Three-spin clusters in a Heisenberg magnet on an infinite decorated chain of five sites per cell

Site i has spin sᵢ and spin vector Sᵢ (ħ = 1). H is the sum of h over all shifts of the site numbers by multiples of 5. Enclose the ground-state energy per cell, e₀, for
  (a) h = 2S₁·S₂ + 2S₁·S₃ + 2S₁·S₄ + 2S₁·S₅ + 3S₂·S₇ + 3S₃·S₄ + 3S₄·S₅, with all spins 1/2
  (b) h = S₁·S₂ + 2S₁·S₃ + 2S₁·S₄ + 2S₁·S₅ + S₂·S₇ + S₃·S₄ + S₄·S₅, with all spins 1/2
  (c) h = 2S₁·S₂ + 2S₁·S₃ + S₁·S₄ + 2S₁·S₅ + S₂·S₇ + 3S₃·S₄ + 3S₄·S₅, with all spins 1/2

(a) Giving each term its own lowest eigenvalue, e₀ ≥ −51/4. On the doublets of three spins ½, the swaps 2Sᵢ·Sⱼ + ½ act as reflections in mirrors 60° apart. So a cluster with couplings u, v, w has the levels −(u + v + w)/4 ± R/2, with R² = u² + v² + w² − uv − uw − vw, and a quartet at (u + v + w)/4. Translates of a term count as the same term. Split h into these parts:
  S₁·S₂ + S₁·S₃ has R² = 1 + 1 − 1 = 1, minimum −1
  S₁·S₂ + S₁·S₅ has R² = 1, minimum −1
  S₁·S₃ + S₁·S₄ + S₃·S₄ has R² = 1 + 1 + 1 − 1 − 1 − 1 = 0, minimum −3/4
  S₁·S₄ + S₁·S₅ + S₄·S₅ has R² = 0, minimum −3/4
  (3/2)S₂·S₇ + (3/2)S₇·S₁₂ has R² = 9/4 + 9/4 − 9/4 = 9/4, minimum −3/2
  2S₃·S₄ + 2S₄·S₅ has R² = 4 + 4 − 4 = 4, minimum −2
The shared terms add up: 1 + 1 = 2 for S₁·S₂, S₁·S₃, S₁·S₅, S₁·S₄; 1 + 2 = 3 for S₃·S₄, S₄·S₅; 3/2 + 3/2 = 3 for S₂·S₇. So e₀ ≥ −7.

For an upper bound, take the state, repeated every ten sites, with
  S₃ + S₅ (spin 1) and S₁ + S₄ (spin 1) coupled to spin 0, with scalar product −2
  S₈ + S₁₀ (spin 1) and S₆ + S₉ (spin 1) coupled to spin 0, with scalar product −2
  the singlet S₂·S₇ = −3/4
In a group of sites at its largest spin p, Sᵢ acts as sᵢ/p times the group's spin, and an inner bond gives sᵢsⱼ. A bond between separate factors of the state gives ⟨Sᵢᶻ⟩⟨Sⱼᶻ⟩. Two cells give e₀ ≤ [2·(−1/2) + 2·(1/4) + 2·(−1/2) + 3·(−3/4) + 3·(−1/2) + 3·(−1/2) + 2·(−1/2) + 2·(1/4) + 2·(−1/2) + 3·(−1/2) + 3·(−1/2)]/2 = −45/8 = −5.625.

Hence −7 ≤ e₀ ≤ −5.625, a gap of 24% of the trial energy's depth below the spectrum's mean (at 0).

(b) Term by term, e₀ ≥ −15/2. Split h into these parts:
  (1/2)S₁·S₂ + (1/2)S₁·S₃ has R² = 1/4 + 1/4 − 1/4 = 1/4, minimum −1/2
  (1/2)S₁·S₂ + (1/2)S₁·S₅ has R² = 1/4, minimum −1/2
  S₁·S₃ + S₁·S₄ + S₃·S₄ has R² = 0, minimum −3/4
  (1/2)S₁·S₃ + (1/2)S₁·S₅ has R² = 1/4, minimum −1/2
  S₁·S₄ + S₁·S₅ + S₄·S₅ has R² = 0, minimum −3/4
  (1/2)S₂·S₇ + (1/2)S₇·S₁₂ has R² = 1/4, minimum −1/2
Here 1/2 + 1/2 = 1 for S₁·S₂, S₂·S₇; 1/2 + 1 + 1/2 = 2 for S₁·S₃; 1/2 + 1/2 + 1 = 2 for S₁·S₅; 1 + 1 = 2 for S₁·S₄. So e₀ ≥ −7/2 = −3.5.

For an upper bound, take the state, repeated every ten sites, with
  S₃ + S₅ (spin 1) and S₁ + S₄ (spin 1) coupled to spin 0, with scalar product −2
  S₈ + S₁₀ (spin 1) and S₆ + S₉ (spin 1) coupled to spin 0, with scalar product −2
  the singlet S₇·S₁₂ = −3/4
Two cells give e₀ ≤ [2·(−1/2) + 2·(1/4) + 2·(−1/2) − 1/2 − 1/2 + 2·(−1/2) + 2·(1/4) + 2·(−1/2) − 3/4 − 1/2 − 1/2]/2 = −23/8 = −2.875.

Hence −3.5 ≤ e₀ ≤ −2.875, a gap of 22% of the trial energy's depth below the spectrum's mean (at 0).

(c) Term by term, e₀ ≥ −21/2. Split h into these parts:
  S₁·S₂ + S₁·S₃ has R² = 1, minimum −1
  S₁·S₂ + S₁·S₅ has R² = 1, minimum −1
  S₁·S₃ + S₃·S₄ has R² = 1, minimum −1
  S₁·S₄ + S₁·S₅ + S₄·S₅ has R² = 0, minimum −3/4
  (1/2)S₂·S₇ + (1/2)S₇·S₁₂ has R² = 1/4, minimum −1/2
  2S₃·S₄ + 2S₄·S₅ has R² = 4 + 4 − 4 = 4, minimum −2
Here 1 + 1 = 2 for S₁·S₂, S₁·S₃, S₁·S₅; 1 + 2 = 3 for S₃·S₄, S₄·S₅; 1/2 + 1/2 = 1 for S₂·S₇. So e₀ ≥ −25/4 = −6.25.

For an upper bound, take the state, repeated every ten sites, with
  S₃ + S₅ (spin 1) and S₁ + S₄ (spin 1) coupled to spin 0, with scalar product −2
  S₈ + S₁₀ (spin 1) and S₆ + S₉ (spin 1) coupled to spin 0, with scalar product −2
  the singlet S₂·S₇ = −3/4
Two cells give e₀ ≤ [2·(−1/2) + 1/4 + 2·(−1/2) − 3/4 + 3·(−1/2) + 3·(−1/2) + 2·(−1/2) + 1/4 + 2·(−1/2) + 3·(−1/2) + 3·(−1/2)]/2 = −41/8 = −5.125.

Hence −6.25 ≤ e₀ ≤ −5.125, a gap of 22% of the trial energy's depth below the spectrum's mean (at 0).